Enclosing the natural occupation numbers of 2-aminopurine

2-Aminopurine, C₅H₅N₅, has the SMILES Nc1ncc2nc[nH]c2n1, whose order numbers its heavy atoms. It is held planar, with these (y, z) in Å: N1 (−0.47, 2.94), C2 (−0.07, 1.64), N3 (1.28, 1.44), C4 (1.72, 0.18), C5 (0.82, −0.89), N6 (0.97, −2.27), C7 (−0.26, −2.72), N8 (−1.22, −1.73), C9 (−0.54, −0.53), N10 (−1.04, 0.70), H on N1 (−1.45, 3.16), H on N1 (0.23, 3.67). The other hydrogens lie on the outer bisectors, with C–H = 1.09 Å and N–H = 1.01 Å. Ĥ is the Coulomb Hamiltonian of 8 of its 12 valence π electrons (62 electrons in all are frozen) in 8 orbitals: π₃² π₄² π₅² π₆² of Hartree–Fock (RHF) in 6-31G, and the 4 virtual π combinations closest to the STO-3G space. Its rounded integrals define a finite-basis problem, not the continuum one. Energies are in mEh, with totals counted from E(RHF) = −464.288 Eh. The Fock levels are π₃ −472 (22% on C4), π₄ −438 (43% on N1), π₅ −387 (27% on N8), π₆ −304 (21% on C5), π₇ 164 (38% on C4), π₈ 217 (28% on C9), π₉ 280 (31% on C7) and π₁₀ 422 (23% on C5). Percentages are uncertified weights of orbitals on atoms and, below, of vectors in excitations i → a of the RHF determinant (only the largest are listed).

ψ is the lowest of 1764 ¹A′ states (in Cs), and n₁ ≥ … ≥ n₈ are the eigenvalues of its spin-summed one-electron density matrix. Given sharp floors L under its energy and β under the next level, bound them from the energies E and occupations of trial states φ: configuration interaction with at most a given number of unpaired electrons, the seniority. Bounds are rounded outwards. Widths are taken from the printed bounds; other table entries, intermediate steps and diagnostics use unrounded values.

As an exception, sums of occupations come from their rounded bounds. The margin (±) from Weyl's inequality is rounded up.

The second ¹A′ level (53% π₆ → π₇), rounded down, is β = 179. A verified Cholesky factorization of Ĥ − β plus a rank-one term proves that only ψ lies below it (this step needs the whole matrix, and is not timed below). A converged Temple bound gives L ≈ −62.049. By Eckart, the angle between φ and ψ has sin²θ ≤ (E − L)/(β − L). Half of any orbital's occupation is a probability, sin²α, and no measurement separates two states by more than their angle, so α moves by at most θ. By min–max this holds for each n_k.

Seniority 4 lies 0.71850 above L, so θ ≤ arcsin √(0.71850/241.049) ≈ 0.05463. Its n₅ = 0.0572 has α = 0.1700, so ψ's lies between 2 sin²(0.1700 − θ) and 2 sin²(0.1700 + θ), in [0.026, 0.100]. Its n₄ = 1.9393 has α = 1.3957, so ψ's lies between 2 sin²(1.3957 − θ) and 2 sin²(1.3957 + θ), in [1.896, 1.972]. Weyl's inequality with the trace distance gives only n₅ = 0.0572 ± 0.110, which does not even prove it positive. The last column divides by the uncertified true n₅ = 0.0591.
φ | dimension | ms to find φ | E − L | θ ≤ | true θ (uncertified) | n₄ of φ | of ψ | n₅ of φ | of ψ | width/n₅
RHF | 1 | <0.1 | 62.0 | 0.533 | 0.28 | 2 | [1.485, 2] | 0 | [0, 0.515] | 8.7
seniority 0 | 70 | 0.3 | 43.6 | 0.440 | 0.23 | 1.9831 | [1.487, 2] | 0.0142 | [0, 0.500] | 8.5
seniority 2 | 630 | 19 | 31.9 | 0.373 | 0.20 | 1.9686 | [1.544, 2] | 0.0275 | [0, 0.443] | 7.5
seniority 4 | 1470 | 240 | 0.718 | 0.0547 | 0.022 | 1.9393 | [1.896, 1.972] | 0.0572 | [0.026, 0.100] | 1.3
seniority 6 | 1750 | 410 | 0.0863 | 0.0190 | 0.0068 | 1.9376 | [1.923, 1.951] | 0.0588 | [0.046, 0.073] | 0.46

With seniority 6's θ ≤ 0.0190:
occupation | φ's natural orbital | in φ | α | in ψ
n₁ | 64% π₄ | 1.9871 | 1.4905 | [1.980, 1.993]
n₂ | 38% π₃ | 1.9684 | 1.4447 | [1.958, 1.978]
n₃ | 40% π₅ | 1.9530 | 1.4169 | [1.940, 1.964]
n₄ | 70% π₆ | 1.9376 | 1.3932 | [1.923, 1.951]
n₅ | 99% π₇ | 0.0588 | 0.1724 | [0.046, 0.073]
n₆ | 60% π₈ | 0.0405 | 0.1427 | [0.030, 0.052]
n₇ | 57% π₉ | 0.0388 | 0.1397 | [0.029, 0.050]
n₈ | 96% π₁₀ | 0.0159 | 0.0893 | [0.009, 0.024]

The weak occupations, from n₅ on, add up to [0.114, 0.199], while 8 less the others gives [0.114, 0.199]. Between 0.02 and 1.98, a common rule for choosing active orbitals, lie n₂ to n₇, and n₁ and n₈ remain undecided. Lowering L by 0.1 would widen n₅ to [0.041, 0.080], by 1 to [0.022, 0.113] and by 10 to [0, 0.268].